Inner projections for two particles on a 3-sphere, with Lorentzian repulsion

Two spin-½ fermions on the surface of a 3-sphere in ℝ⁴ have H = −½(∇₁² + ∇₂²) + V, with V = 8/(1 + r²) along the chord r, for unit radius. E is the second level of symmetry ³P°, whose states are functions of r times z₁ − z₂.

Bounds are rounded outwards (lower ones down, upper ones up). Gaps come from the printed numbers.

Write the state as f(r) times the free state with orbital momenta 0 and 1. On f, H = 3/2 + K + V, and means ⟨…⟩ have the weight r⁴(4 − r²)^(1/2) on [0, 2]. Here Krᵏ = ¼k(k + 6) rᵏ − k(k + 3) rᵏ⁻², so Kr² = −10 + 4r² and Kr³ = −18r + (27/4)r³. Its levels are 0, 4, 10, 18, … ⟨Krᵏ⟩ = 0 and ⟨r⟩ = μ = (512/105)/π ≈ 1.552140 give ⟨r²⟩ = 5/2, ⟨r³⟩ = (8/3)μ, ⟨r⁴⟩ = 7, ⟨r⁵⟩ = (256/33)μ, ⟨r⁶⟩ = 21, ⟨r⁷⟩ = (10240/429)μ and ⟨r⁸⟩ = 66.

Schwarz's inequality gives V ≥ |g⟩⟨g|/⟨g²/V⟩ for any g. Choosing g = (K − ε)f makes this weaker repulsion solvable: it lifts as many of K's levels above ε as the quadratic form G = ⟨fg⟩ + ⟨g²/V⟩ has negative directions. Try f = 1 − (2/5)r², with Kf = 4 − (8/5)r² and 1/V = (1 + r²)/8:
⟨f²⟩ = ⟨1 − (4/5)r² + (4/25)r⁴⟩ = 1 − 2 + 28/25 = 3/25
⟨(1 + r²)f²⟩ = ⟨1 + (1/5)r² − (16/25)r⁴ + (4/25)r⁶⟩ = 1 + 1/2 − 112/25 + 84/25 = 19/50.
So G = (19/400)(ε − 4)² − (3/25)(ε − 4), negative from 4.000 to 6.526. Hence E − 3/2 ≥ 6.526.

At ε = 6.978, one of two levels must be lifted:
f = 1 + 0.352r² − 0.434r³
g = −10.498 + 7.812r − 1.048256r² + 0.098952r³
⟨fg⟩ ≈ −0.902676
⟨g²/V⟩ ≈ 0.902420.
G ≈ −0.000256 < 0, so E − 3/2 ≥ 6.978. Bazley's projection on 2, 3, 4, 8 and 16 of K's eigenfunctions gives 6.812, 6.9711, 6.97853, 6.97923136 and 6.979231499.

Building f from the first n of 1, r², r³, …, with Rayleigh–Ritz in the same, encloses E − 3/2. Gaps are relative to V's shift of this level, about 2.98.
n | lower | upper | gap | time
3 | 6.97895 | 6.97931 | 0.012% | 10 ms
4 | 6.97911 | 6.97925 | 0.0047% | 10 ms
6 | 6.9792302 | 6.9792316 | 4.7×10⁻⁵% | 20 ms
8 | 6.9792314947 | 6.9792314998 | 1.7×10⁻⁷% | 40 ms
So, with Bazley's lower bound, 8.479231499 ≤ E ≤ 8.4792314998.